Solvable potentials from below for a linear-plus-cubic potential in three dimensions

(a) A particle in three dimensions has H = −∇² + V with V = r³/2 + r (ħ²/2m = 1). E₀ < E₁ < … are its levels among radial states. Bound the first levels from below, each by its own solvable potential, and enclose the spacing E₁ − E₀.
(b) As in (a), with V = r³/2 + 4r.

Bounds are rounded outwards (lower ones down, upper ones up). Percentages and bounds on E₁ − E₀ come from the rounded numbers as printed.

(a) Here ∇²ψ = ψ″ + 2ψ′/r, with weight r².

By the min–max principle, V ≥ V₀ + C everywhere puts each level at least C above the matching level of V₀. The best V₀ can differ for each n.

Level n = 0. The harmonic potential V₀ = 361r²/256 has levels eₙ = (19/16)(4n + 3). Since
  V − V₀ = r³/2 − 361r²/256 + r = (1/2)r(r − 361/256)² + 751r/131072 ≥ 0
min–max gives E₀ ≥ 57/16.

Level n = 1. The harmonic potential V₀ = 25r²/16 has levels eₙ = (5/4)(4n + 3). Since
  V − V₀ + 3/8 = r³/2 − 25r²/16 + r + 3/8 = (r − 5/3)²(r/2 + 13/168) + (3/112)(r − 22/9)² ≥ 0
min–max gives E₁ ≥ 35/4 − 3/8 = 67/8.

Level n = 2. The harmonic potential V₀ = 16r²/9 has levels eₙ = (4/3)(4n + 3). Since
  V − V₀ + 9/8 = r³/2 − 16r²/9 + r + 9/8 = (1/2)r(r − 2)² + (2/9)(r − 9/4)² ≥ 0
min–max gives E₂ ≥ 44/3 − 9/8 = 325/24.

Upper bounds. The eigenvalues of H on any two-dimensional subspace, its Ritz values, lie above E₀ and E₁ in turn. Take φ = r² e^(−3r) and the orthogonal χ = (r − 7/6)φ. Matrix elements are taken as (g, Hh) = ∫(g′h′ + Vgh). Averaging over the normalized φ², ⟨rⁿ⁺¹⟩/⟨rⁿ⟩ = (n + 7)/6, so ⟨1/r²⟩ = 6/5, ⟨1/r⟩ = 1, ⟨r⟩ = 7/6, ⟨r²⟩ = 14/9, ⟨r³⟩ = 7/3, ⟨r⁴⟩ = 35/9 and ⟨r⁵⟩ = 385/54. Then
  (φ, Hφ) = ⟨r³/2 + r + 9 − 12/r + 4/r²⟩ = 7/6 + 7/6 + 9 − 12 + 24/5 = 62/15
  (φ, Hχ) = ⟨r⁴/2 − 7r³/12 + r² + 47r/6 − 51/2 + 20/r − 14/(3r²)⟩ = 35/18 − 49/36 + 14/9 + 329/36 − 51/2 + 20 − 28/5 = 8/45
  (χ, Hχ) = ⟨r⁵/2 − 7r⁴/6 + 121r³/72 + 20r²/3 − 1355r/36 + 225/4 − 91/(3r) + 49/(9r²)⟩ = 385/108 − 245/54 + 847/216 + 280/27 − 9485/216 + 225/4 − 91/3 + 98/15 = 1003/540
  ‖χ‖² = ⟨r² − 7r/3 + 49/36⟩ = 14/9 − 49/18 + 49/36 = 7/36
The Ritz values solve (E − 62/15)(E − 1003/105) = 256/1575, so E₀ ≤ 479/70 − √((569/210)² + 256/1575) < 4.11 and E₁ ≤ 479/70 + √((569/210)² + 256/1575) < 9.59.

So 3.56 ≤ E₀ ≤ 4.11 and 8.37 ≤ E₁ ≤ 9.59, which gives 4.26 ≤ E₁ − E₀ ≤ 6.03. Numerically (not certified) the levels are 3.687, 8.702 and 14.187, so the lower bounds 3.56, 8.37 and 13.54 miss by 2.5%, 6.6% and 13% of the first spacing.

(b) Level n = 0. The isotonic potential V₀ = 361r²/144 − 7/(64r²) has levels eₙ = (19/12)(4n + 11/4). Since
  r²(V − V₀ − 59/32) = r⁵/2 − 361r⁴/144 + 4r³ − 59r²/32 + 7/64 = (r − 1/2)²[(r − 13/6)²(r/2 + 161/2480) + (529/5580)(r − 24/23)²] + (17/144)(r − 1/4)² ≥ 0
min–max gives E₀ ≥ 209/48 + 59/32 = 595/96.

Level n = 1. The isotonic potential V₀ = 64r²/25 − 46/(625r²) has levels eₙ = (8/5)(4n + 71/25). Since
  r²(V − V₀ − 33/20) = r⁵/2 − 64r⁴/25 + 4r³ − 33r²/20 + 46/625 = (r − 2/5)²[(1/2)r(r − 7/3)² + (13/75)(r − 8/5)² + 11r/450 + 41/7500] + 27r/3125 + 27/15625 ≥ 0
min–max gives E₁ ≥ 1368/125 + 33/20 = 6297/500.

Level n = 2. The harmonic potential V₀ = 729r²/256 has levels eₙ = (27/16)(4n + 3). Since
  V − V₀ + 1/6 = r³/2 − 729r²/256 + 4r + 1/6 = (1/2)r(r − 23/8)² + (7/256)(r − 17/7)² + 29/5376 ≥ 0
min–max gives E₂ ≥ 297/16 − 1/6 = 883/48.

Upper bounds. Take φ = r^(3/2) e^(−3r) and the orthogonal χ = (r − 1)φ. Averaging over the normalized φ², ⟨rⁿ⁺¹⟩/⟨rⁿ⟩ = (n + 6)/6, so ⟨1/r²⟩ = 9/5, ⟨1/r⟩ = 6/5, ⟨r⟩ = 1, ⟨r²⟩ = 7/6, ⟨r³⟩ = 14/9, ⟨r⁴⟩ = 7/3 and ⟨r⁵⟩ = 35/9. Then
  (φ, Hφ) = ⟨r³/2 + 4r + 9 − 9/r + 9/(4r²)⟩ = 7/9 + 4 + 9 − 54/5 + 81/20 = 253/36
  (φ, Hχ) = ⟨r⁴/2 − r³/2 + 4r² + 5r − 21 + 51/(4r) − 9/(4r²)⟩ = 7/6 − 7/9 + 14/3 + 5 − 21 + 153/10 − 81/20 = 11/36
  (χ, Hχ) = ⟨r⁵/2 − r⁴ + 9r³/2 + r² − 29r + 157/4 − 33/(2r) + 9/(4r²)⟩ = 35/18 − 7/3 + 7 + 7/6 − 29 + 157/4 − 99/5 + 81/20 = 41/18
  ‖χ‖² = ⟨r² − 2r + 1⟩ = 7/6 − 2 + 1 = 1/6
The Ritz values solve (E − 253/36)(E − 41/3) = 121/216, so E₀ ≤ 125/18 < 6.95 and E₁ ≤ 55/4 = 13.75.

So 6.19 ≤ E₀ ≤ 6.95 and 12.59 ≤ E₁ ≤ 13.75, which gives 5.64 ≤ E₁ − E₀ ≤ 7.56. Numerically (not certified) the levels are 6.517, 12.905 and 19.321, so the lower bounds 6.19, 12.59 and 18.39 miss by 5.1%, 4.9% and 15% of the first spacing.